Weighted cluster bounds for the attractive Hubbard model on a chain with triangles, four-rings and four sites per cell at n = 1

Spin-½ electrons move on an infinite one-dimensional lattice with sites A, B, C and D in each cell. Each cell's bonds, with the far end's cell offset in brackets, are of four types:
  α: A–B, A–D, B–C, C–D
  β: A–C
  γ: B–D(1), D–B(1)
  δ: C–A(1)
Each site has four bonds.

  H = −Σ_bonds t T_ij + Σ_sites U d_i,

with T_ij = Σ_σ (c†_iσ c_jσ + h.c.), n_i = n_i↑ + n_i↓ and d_i = n_i↑ n_i↓. Here t = 1 and U = −8. There is n = 1 electron per site, and e is the ground-state energy per site. How well do clusters of 2 to 8 sites, and stars, bound e from below?

Bounds are rounded outwards (lower ones down, upper ones up), and levels are rounded down unless marked “about”. Unless stated otherwise, gaps and percentages come from the printed numbers.

Single bonds. Sharing each site's terms equally among its bonds writes H − μ Σ n_i, with μ = −2, as a sum of two-site operators h.
  α, 4 per cell (1 = A, 2 = B): h = −T_12 − 2(d_1 + d_2) + 0.5(n_1 + n_2). With N = 0 to 4 electrons the lowest levels are 0, −0.5, −√5 ≥ −2.2361, −1.5 and −2.
  β, 1 per cell (1 = A, 2 = C): the same h as α.
  γ, 2 per cell (1 = B, 2 = D): the same h as α.
  δ, 1 per cell (1 = C, 2 = A): the same h as α.
A cell has ⟨Σ n_i⟩ = 4, so e ≥ [4 × (−2.2361) − 2.2361 + 2 × (−2.2361) − 2.2361 − 2 × 4]/4 = −6.4722.

Stars. Give each site its own terms, with μ = −4, and half of each of its bonds. Its neighbours then enter through a single orbital 2, with hopping ½√(Σt²).
  A and C: Σt² = 4 × 1², so h = −T_12 − 8 d_1 + 4 n_1, with lowest levels 0, 2 − √5 ≥ −0.2361, 2 − 2√2 ≥ −0.8285, 2 − √5 ≥ −0.2361 and 0 for N = 0 to 4.
  B and D: Σt² = 4 × 1², so h = −T_12 − 8 d_1 + 4 n_1, with lowest levels 0, 2 − √5 ≥ −0.2361, 2 − 2√2 ≥ −0.8285, 2 − √5 ≥ −0.2361 and 0 for N = 0 to 4.
So e ≥ [2 × (−0.8285) + 2 × (−0.8285) − 4 × 4]/4 = −4.8285.

Upper bounds come from trial states. Uncorrelated sites, filled at random so as to minimize just the on-site terms, have energy −4. A BCS state (on-site pair amplitudes up to 0.44) gives e ≤ −4.4695. Matrix-product states of bond dimension 16, 40 and 100 give e ≤ −4.4644, −4.5139 and −4.5306. A gap is the distance from a lower bound to −4.5306, relative to the energy −4 + 4.5306 = 0.5306 gained over the uncorrelated sites.

Anderson's clusters. Averaging a ground state over the lattice's symmetries keeps its energy and gives equivalent terms equal means. The equivalent sites are A ~ C and B ~ D. So if a cluster operator h has the same total coefficient, for each type of term, as one cell of H − μ Σ n_i, then 4e − 4μ = ⟨h⟩, which is at least the lowest level λ of h over all sectors of particle number and Sᶻ. Each bound has its own best μ, and a cluster's means refer to a mixture of the lowest states of h with the right density. Several clusters (I, II, …) may share h, and then their λ add. In equal sharing, each of them counts once for every symmetric copy that it has per cell. The table gives the lower bound on e when each total is shared equally, and when the shares are optimized. Sites are named by position, so B1 is site B of cell 1.
row | sites | shape | bonds | largest sector | equal weights | optimized | gap | seconds
(a) | A0 B0 C0; B0 C0 A1; B0 C0 D1 | triangle; path; path | 2α 1β; 1α 1δ; 1α 1γ | 9 | −5.5932 | −5.3011 | 145% | 0.2
(b) | A0 B0 C0 A1; B0 C0 A1 D1 | triangle, one dangling site; 4-ring | 2α 1β 1δ; 2α 1γ 1δ | 36 | −5.3207 | −5.0281 | 94% | 0.3
(c) | A0 B0 C0 A1; A0 B0 C0 D1 | triangle, one dangling site; triangle, one dangling site | 2α 1β 1δ; 2α 1β 1γ | 36 | −5.2775 | −5.0237 | 93% | 0.3
(d) | A0 B0 C0 A1 D1 | triangle, 4-ring | 3α 1β 1γ 1δ | 100 | −4.9208 | −4.8584 | 62% | 0.2
(e) | A0 B0 C0 D0 A1 B1 | two triangles, 4-ring | 5α 1β 1γ 1δ | 400 | −5.0197 | −4.8087 | 52% | 0.7
(f) | A0 B0 C0 D0 A1 B1 D1 | two triangles, two 4-rings | 6α 1β 2γ 1δ | 1225 | −4.8277 | −4.7806 | 47% | 1
(g) | B0 C0 A1 B1 C1 D1 A2 | two triangles, 4-ring, one dangling site | 5α 1β 1γ 2δ | 1225 | −5.0455 | −4.7882 | 49% | 2
(h) | A0 B0 C0 D0 A1 B1 C1 D1 | four triangles, two 4-rings | 8α 2β 2γ 1δ | 4900 | −4.8092 | −4.7467 | 41% | 4
(i) | B0 C0 A1 B1 C1 D1 A2 B2 | two triangles, two 4-rings | 6α 1β 2γ 2δ | 4900 | −4.8691 | −4.6369 | 20% | 10
With equal weights (e), (g) and (i) each lose to some smaller cluster. Optimized, (e) with 6 sites beats every equal-weight row. At equal size, optimized (i) beats (h) despite having fewer bonds.

Number the sites as listed, from 1. Row (a) has bonds α 12 23, β 13 in I, α 12, δ 23 in II and α 12, γ 13 in III. Its optimized weights, at μ = −3.57, round to
  h on I = −1.9(T_12 + T_23)/2 − T_13 − 7.38(d_1 + d_3)/2 − 1.61 d_2 + 2.67(n_1 + n_3)/2 + 0.25 n_2.
  h on II = −0.75 T_12 − T_23 − 7.16 d_2 − 1.75 d_3 + 0.2 d_1 + 3.64 n_2 + 0.93 n_3 − 0.12 n_1.
  h on III = −1.35 T_12 − 2 T_13 + 0.29 d_2 − 11.56 d_1 − 3.03 d_3 − 0.1 n_2 + 5.63 n_1 + 1.38 n_3.
With 0, 1, 2, … electrons the lowest levels are about 0.00, −1.05, −3.319, −2.58, −3.320, −2.47, −3.15 on I; 0.00, −0.30, −1.004, −1.001, −0.997, −0.09, 0.19 on II; 0.00, −0.54, −2.600, −2.602, −2.607, −1.06, −0.48 on III. The proved minima give e ≥ [−3.3204 − 1.0044 − 2.6067 − 3.57 × 4]/4 ≥ −5.3029. A separate certificate, not shown, has less rounded coefficients, and its own minima over all particle numbers give −5.3011.

Row (d) has bonds α 12 23 45, β 13, γ 25, δ 34. Its optimized weights, at μ = −3.94, round to
  h = −1.23 T_12 − 2.18 T_23 − 0.59 T_45 − T_13 − 2 T_25 − T_34 − 3.36 d_1 − 12.7 d_3 + 0.06 d_4 − 12.83 d_2 − 3.17 d_5 + 1.59 n_1 + 6.23 n_3 + 0.06 n_4 + 6.18 n_2 + 1.7 n_5.
The levels are about 0.00, −0.55, −3.33, −3.39, −3.670, −3.58, −3.677, −3.12, −2.95, −1.08, −0.48. The proved minimum gives e ≥ [−3.6773 − 3.94 × 4]/4 ≥ −4.8594. A separate certificate with less rounded coefficients gives −4.8584.

Row (e) has bonds α 12 14 23 34 56, β 13, γ 46, δ 35. Its optimized weights, at μ = −3.96, round to
  h = −0.15 T_12 − 0.88 T_14 − 0.5 T_23 − 1.79 T_34 − 0.68 T_56 − T_13 − 2 T_46 − T_35 − 2.77 d_1 − 12.56 d_3 − 0.67 d_5 + 0.15 d_2 − 11.29 d_4 − 4.86 d_6 + 1.31 n_1 + 6.19 n_3 + 0.42 n_5 − 0.12 n_2 + 5.54 n_4 + 2.5 n_6.
The levels are about 0.00, −0.37, −2.74, −2.91, −3.33, −3.388, −3.395, −3.402, −3.34, −2.68, −2.60, −0.60, −0.32. The proved minimum gives e ≥ [−3.4016 − 3.96 × 4]/4 = −4.8104. A separate certificate with less rounded coefficients gives −4.8087.

Row (h) has bonds α 12 14 23 34 56 58 67 78, β 13 57, γ 28 46, δ 35. In its certificate, at μ = −3.95, h is the sum over rows of the coefficient times the average of the operators.
operators | equal share | mean at equal shares (uncertified) | optimized coefficient, rounded
T_ij on α bonds, total −4:
  T_12, T_14, T_67, T_78 | 1/2 | 0.53 | −1.09
  T_23, T_34, T_56, T_58 | 1/2 | 0.22 | −2.91
d_i on A and C, total −16:
  d_1, d_7 | 1/2 | 0.36 | −1.35
  d_3, d_5 | 1/2 | 0.46 | −14.65
n_i on A and C, total 7.9:
  n_1, n_7 | 1/2 | 0.82 | 0.59
  n_3, n_5 | 1/2 | 1.10 | 7.31
The terms that leave no choice add −(T_13 + T_57)/2 − 2(T_28 + T_46)/2 − T_35 − 16(d_2 + d_4 + d_6 + d_8)/4 + 7.9(n_2 + n_4 + n_6 + n_8)/4.
The levels are about 0.00, −0.19, −1.56, −1.50, −2.56, −2.49, −3.07, −2.78, −3.186, −2.85, −3.08, −2.36, −2.58, −1.48, −1.67, −0.20, −0.40. The proved minimum gives e ≥ [−3.1865 − 3.95 × 4]/4 ≥ −4.7467. Equal weights let ⟨T_12⟩ exceed ⟨T_23⟩ by 0.31, and the optimum brings both to about 0.35.

Reweighting (h) gains 0.0625, or 22% of its gap at equal weights. By the unrounded bounds of separate runs, reweighting only T_ij gives 34% of that gain, only n_i gives 9% and only d_i gives 5%. Reweighting all but T_ij gives 28%, all but n_i gives 37% and all but d_i gives 39%.

The gap 0.2161 of (h) splits among the terms of H by the difference of their uncertified means:
term | coefficient per site | mean in the bound | in the best trial state | part of the gap
T_ij on α bonds | −1 | 0.3482 | 0.4853 | −0.1371
T_ij on β bonds | −0.25 | 0.7717 | 0.5290 | 0.0607
T_ij on γ bonds | −0.5 | 1.2756 | 0.4782 | 0.3987
T_ij on δ bonds | −0.25 | 0.5571 | 0.4608 | 0.0241
d_i on A and C | −4 | 0.4241 | 0.4104 | 0.0548
d_i on B and D | −4 | 0.4330 | 0.4793 | −0.1852
These approximate parts add up to 0.2160.

Result: −4.6369 ≤ e ≤ −4.5306, a gap of 20%. The lower bound comes from row (i), by a separate certificate that is not shown. The best mean-field energy found, −4.4695, is too high by 0.0611 to 0.1674.